Zero-point energy of BCl₂⁺ with the exact kinetic energy

In BCl₂⁺, let ρ₁ and ρ₂ be the vectors from the central B to the two Cl atoms, in units of 1.614 Å, and θ the angle between them. Put uᵢ = 1/|ρᵢ|, zᵢ = 1 − uᵢ and d = cos θ + 1. With the commonest isotopes and the centre of mass removed, in cm⁻¹,

H = −0.1851(∇₁² + ∇₂²) − (0.7667∇₁ + 0.7667∇₂)² + V₁ + V₂ + 0.1851(u₁² + u₂²)(53000d + 17700d²) + W,
Vᵢ = 405000zᵢ² − 332000zᵢ³ + 3000000zᵢ⁶,
W = 39000z₁z₂.

The potential was fitted to B3LYP/def2-TZVPP gradients near equilibrium, except for the sixth powers, which were added to keep each Vᵢ above most of its quadratic term. The rounded numbers define H. Bound the lowest of its levels E₀ ≤ E₁ ≤ … with zero angular momentum and no exchange symmetry imposed. All claims are about this model, not about experiment.

Bounds, including any figure marked "at least", are rounded outwards (lower ones down, upper ones up), and the coefficients of inequalities in the safe direction. Gaps and percentages come from the printed bounds.

Three steps lead to a solvable operator below H. The term with the sum of gradients is the central B atom's kinetic energy, which is nonnegative and is dropped. By Sturm's theorem Vᵢ ≥ 329000zᵢ². And completing squares, 39000z₁z₂ ≥ −19500(z₁² + z₂²).

At zero angular momentum ψ depends only on the lengths ρᵢ and on c = cos θ, and on ρ₁ρ₂ψ each −∇ᵢ² acts as −∂²/∂ρᵢ² + uᵢ²L², with L² = −∂_c(1 − c²)∂_c. What is left therefore separates, since both bonds see the same angular operator L² + 53000d + 17700d². Its lowest levels λ are at least 325.4 and 977.55, as found in Legendre polynomials with the potential among high degrees replaced by its minimum.

Each bond is then a Kratzer problem k(−∂²/∂ρ² + λu²) + Dz², with levels D(1 − g/n²) for g = D/k and n = v + ½ + √(g + λ + ¼), v = 0, 1, …. For B–Cl, k = 0.1851 and D = 329000 − 19500 = 309500, so g ≈ 1672070 and the lowest has n − √g ≈ 0.625914 and an energy of at least 299.4. Adding the two bonds' energies at the same λ, for quanta (v₁, v₂, angular), gives E₀ ≥ 598.8 from (0, 0, 0), E₁ ≥ 839.76 from (0, 0, 1), E₂ ≥ 1076.25 from (0, 1, 0) and E₃ ≥ 1076.25 from (1, 0, 0) (200 ms).

That bound on E₀ is 730 under the best upper bound below, or 55% of E₀. In the best trial state below (uncertified), the central atom's kinetic energy accounts for 453 of it, the lowered stretching curves for 95 and the cross terms for 13; the other 169 is gained by relaxing the state.

Temple's inequality needs a bound on E₁ above E₀ ≈ 1329.1, and 839.76 is below it. Call the separable operator H₀. The levels of H₀ + t(H − H₀) rise with t, so a lower bound at one t holds at all larger t, and for H. If at some t a level's Ritz value is under the known bound on the next, Lehmann's method bounds that level and all lower ones from below. Starting from the separable state (0, 3, 0), with 520 functions (26 s):

t | known | Ritz value of the level beneath, at this t | new bounds
0.04 | E₂₀ ≥ 2027.85 | 1994.3 | E₁₉ ≥ 1994.1, E₁₄ ≥ 1875.9
0.06 | E₁₄ ≥ 1875.9 | 1798.4 | E₁₃ ≥ 1798.4, E₁₁ ≥ 1795
0.08 | E₁₁ ≥ 1795 | 1763.3 | E₁₀ ≥ 1763.2, E₉ ≥ 1761.8
0.14 | E₉ ≥ 1761.8 | 1740.7 | E₈ ≥ 1740.6, E₆ ≥ 1724.4
0.22 | E₆ ≥ 1724.4 | 1686.7 | E₅ ≥ 1686.6
0.26 | E₅ ≥ 1686.6 | 1647.4 | E₄ ≥ 1647.4, E₃ ≥ 1626.4
0.56 | E₃ ≥ 1626.4 | 1608.4 | E₂ ≥ 1608.3
0.58 | E₂ ≥ 1608.3 | 1574.8 | E₁ ≥ 1574.7

Now take ρ₁^724.9 exp(−724ρ₁) ρ₂^724.9 exp(−724ρ₂) (1 − cos θ)^120 times a polynomial in ρ₁, ρ₂ and cos θ. All integrals are rational multiples of its norm (3.1 s). The Ritz energy ε is an upper bound, and with E₁ ≥ 1574.7 and the variance σ², Temple's lower bound is ε − σ²/(1574.7 − ε), provided that the denominator is positive.

degree | functions | ε | σ² | Temple's bound | gap/E₀
0 | 1 | 1442.3 | 202200 | below 0 | –
2 | 10 | 1345 | 39960 | 1170 | 13%
4 | 35 | 1332 | 7892 | 1298 | 2.6%
6 | 84 | 1329.4 | 1488 | 1323.3 | 0.46%
8 | 165 | 1329.2 | 273.4 | 1327.9 | 0.098%
10 | 286 | 1329.07 | 50.09 | 1328.86 | 0.016%

So 1328.86 ≤ E₀ ≤ 1329.07 for BCl₂⁺. The harmonic frequencies of this H are 1448.55, 560.62, 326.80 and 326.80, and half their sum, 1331.385, is too high by at least 2.3. The best state has ⟨zᵢ⟩ = 0.00231 and ⟨d⟩ = 0.0083, uncertified.

Gaps and ratios use the printed bounds unless stated. Intermediate decimals and uncertified values are each rounded from full precision, but the half sum and the gain from relaxing use the printed ones. The final lower bound is the row of degree 10.